The minimal polynomial of five Pauli strings on two qubits

Each site has a spin ½ with Pauli matrices X, Y, Z, and a string is a product of these. Without writing a matrix, find the lowest eigenvalue E₀ of
  (a) H = 2X₁X₂ − 2Z₁X₂ + 3Y₁X₂ − 3X₁Y₂ + 2Z₁Y₂
  (b) H = 3X₁X₂ − 3Z₁X₂ − Y₁X₂ + 3X₁Y₂ − 3Z₁Y₂
  (c) H = X₁X₂ − Z₁X₂ + Y₁X₂ − X₁Y₂ + Z₁Y₂
  (d) H = 2X₁X₂ + Z₁X₂ − 2Y₁X₂ + 2X₁Y₂ − Z₁Y₂

Bounds are rounded outwards (lower ones down, upper ones up). Percentages come from the rounded numbers as printed, and are rounded up.

(a) In H², only commuting pairs leave cross terms:
  2(2X₁X₂)(2Z₁Y₂) = 8Y₁Z₂
  2(−2Z₁X₂)(−3X₁Y₂) = −12Y₁Z₂
  2(3Y₁X₂)(−3X₁Y₂) = −18Z₁Z₂
  2(3Y₁X₂)(2Z₁Y₂) = −12X₁Z₂
Multiplying on,
  H² = 30 − 4Y₁Z₂ − 18Z₁Z₂ − 12X₁Z₂
  H³ = 52X₁X₂ − 72Z₁X₂ + 168Y₁X₂ − 152X₁Y₂ + 88Z₁Y₂ + 60Y₁Y₂
  H⁴ = 1384 − 240Y₁Z₂ − 1080Z₁Z₂ − 720X₁Z₂

Try H⁴ = a + bH + cH² + dH³. Four of the coefficients require
  Y₁Z₂: −4c = −240
  Y₁Y₂: 60d = 0
  constant: a + 30c = 1384
  X₁X₂: 2b + 52d = 0
The only solution is a = −416, b = 0, c = 60, d = 0, and it fits every string. No lower degree works, so the eigenvalues are exactly the roots of x⁴ − 60x² + 416 = (x² − 52)(x² − 8). The factor x² − 52 first vanishes at −2√13 ≈ −7.21 and x² − 8 first vanishes at −2√2 ≈ −2.83. The lowest root is −2√13 ≈ −7.2111.

Dividing out that root leaves q(x) = x³ − 2√13 x² − 8x + 16√13, with q(E₀) = −176√13, and the projector on the lowest level is
  q(H)/q(E₀) = (1/4)[1 − (9√13/143)X₁X₂ + (14√13/143)Z₁X₂ − (36√13/143)Y₁X₂ + (32√13/143)X₁Y₂ − (18√13/143)Z₁Y₂ − (2/11)Y₁Z₂ − (9/11)Z₁Z₂ − (6/11)X₁Z₂ − (15√13/143)Y₁Y₂].
Its trace is 4·(1/4) = 1, the number of ground states, and each coefficient in the bracket is that string's mean over them. As a check, ⟨H⟩ = 2·(−9√13/143) − 2·(14√13/143) + 3·(−36√13/143) − 3·(32√13/143) + 2·(−18√13/143) = −2√13.

(b) The cross terms are
  2(3X₁X₂)(−3Z₁Y₂) = −18Y₁Z₂
  2(−3Z₁X₂)(3X₁Y₂) = 18Y₁Z₂
  2(−Y₁X₂)(3X₁Y₂) = −6Z₁Z₂
  2(−Y₁X₂)(−3Z₁Y₂) = −6X₁Z₂
Multiplying on,
  H² = 37 − 6Z₁Z₂ − 6X₁Z₂
  H³ = 111X₁X₂ − 111Z₁X₂ − 73Y₁X₂ + 117X₁Y₂ − 117Z₁Y₂ + 36Y₁Y₂
  H⁴ = 1441 − 444Z₁Z₂ − 444X₁Z₂

Try H⁴ = a + bH + cH² + dH³. Four of the coefficients require
  Z₁Z₂: −6c = −444
  Y₁Y₂: 36d = 0
  constant: a + 37c = 1441
  X₁X₂: 3b + 111d = 0
The only solution is a = −1297, b = 0, c = 74, d = 0, which fits every string and gives x⁴ − 74x² + 1297. The largest x² is 37 + 6√2 ≈ 45.4853, so E₀ = −√(37 + 6√2).

For comparison, take the state (unnormalized, with Z = 1 on ↑):
  (1 − 2i)|↑↑⟩ + 5|↑↓⟩ + (−3 + 4i)|↓↑⟩ + 2|↓↓⟩ on sites 1 and 2, with ⟨X₁X₂⟩ = −26/59, ⟨X₁Y₂⟩ = −32/59, ⟨Y₁X₂⟩ = 48/59, ⟨Z₁X₂⟩ = 22/59, ⟨Z₁Y₂⟩ = 36/59
This gives ⟨H⟩ = 3·(−26/59) − 3·(22/59) − 48/59 + 3·(−32/59) − 3·(36/59) = −396/59 ≤ −6.7118. So −6.7443 ≤ E₀ ≤ −6.7442, and that state misses at most 0.49% of E₀.

(c) The cross terms are
  2(X₁X₂)(Z₁Y₂) = 2Y₁Z₂
  2(−Z₁X₂)(−X₁Y₂) = −2Y₁Z₂
  2(Y₁X₂)(−X₁Y₂) = −2Z₁Z₂
  2(Y₁X₂)(Z₁Y₂) = −2X₁Z₂
Multiplying on,
  H² = 5 − 2Z₁Z₂ − 2X₁Z₂
  H³ = 5X₁X₂ − 5Z₁X₂ + 9Y₁X₂ − 7X₁Y₂ + 7Z₁Y₂ + 4Y₁Y₂
  H⁴ = 33 − 20Z₁Z₂ − 20X₁Z₂

Try H⁴ = a + bH + cH² + dH³. Four of the coefficients require
  Z₁Z₂: −2c = −20
  Y₁Y₂: 4d = 0
  constant: a + 5c = 33
  X₁X₂: b + 5d = 0
The only solution is a = −17, b = 0, c = 10, d = 0, which fits every string and gives x⁴ − 10x² + 17. The largest x² is 5 + 2√2 ≈ 7.8284, so E₀ = −√(5 + 2√2).

For comparison, take the state:
  (1 + 2i)|↑↑⟩ + 6|↑↓⟩ + (−3 − 5i)|↓↑⟩ + 2|↓↓⟩ on sites 1 and 2, with ⟨X₁X₂⟩ = −32/79, ⟨X₁Y₂⟩ = 52/79, ⟨Y₁X₂⟩ = −68/79, ⟨Z₁X₂⟩ = 24/79, ⟨Z₁Y₂⟩ = −44/79
This gives ⟨H⟩ = −32/79 − 24/79 − 68/79 − 52/79 − 44/79 = −220/79 ≤ −2.7848. So −2.798 ≤ E₀ ≤ −2.7979, and that state misses at most 0.48% of E₀.

(d) The cross terms are
  2(2X₁X₂)(−Z₁Y₂) = −4Y₁Z₂
  2(Z₁X₂)(2X₁Y₂) = −4Y₁Z₂
  2(−2Y₁X₂)(2X₁Y₂) = −8Z₁Z₂
  2(−2Y₁X₂)(−Z₁Y₂) = −4X₁Z₂
Multiplying on,
  H² = 14 − 8Y₁Z₂ − 8Z₁Z₂ − 4X₁Z₂
  H³ = 36X₁X₂ + 30Z₁X₂ − 48Y₁X₂ + 52X₁Y₂ − 38Z₁Y₂ + 12Y₁Y₂
  H⁴ = 340 − 224Y₁Z₂ − 224Z₁Z₂ − 112X₁Z₂

Try H⁴ = a + bH + cH² + dH³. Four of the coefficients require
  Y₁Z₂: −8c = −224
  Y₁Y₂: 12d = 0
  constant: a + 14c = 340
  X₁X₂: 2b + 36d = 0
The only solution is a = −52, b = 0, c = 28, d = 0, which fits every string and gives x⁴ − 28x² + 52 = (x² − 26)(x² − 2). The factor x² − 26 first vanishes at −√26 ≈ −5.10 and x² − 2 first vanishes at −√2 ≈ −1.41. The lowest root is −√26 ≈ −5.0990.

Now q(x) = x³ − √26 x² − 2x + 2√26, with q(E₀) = −48√26, and
  q(H)/q(E₀) = (1/4)[1 − (4√26/39)X₁X₂ − (7√26/78)Z₁X₂ + (11√26/78)Y₁X₂ − (2√26/13)X₁Y₂ + (3√26/26)Z₁Y₂ − (2/3)Y₁Z₂ − (2/3)Z₁Z₂ − (1/3)X₁Z₂ − (√26/26)Y₁Y₂].
Its trace is 4·(1/4) = 1. As a check, ⟨H⟩ = 2·(−4√26/39) − 7√26/78 − 2·(11√26/78) + 2·(−2√26/13) − 3√26/26 = −√26.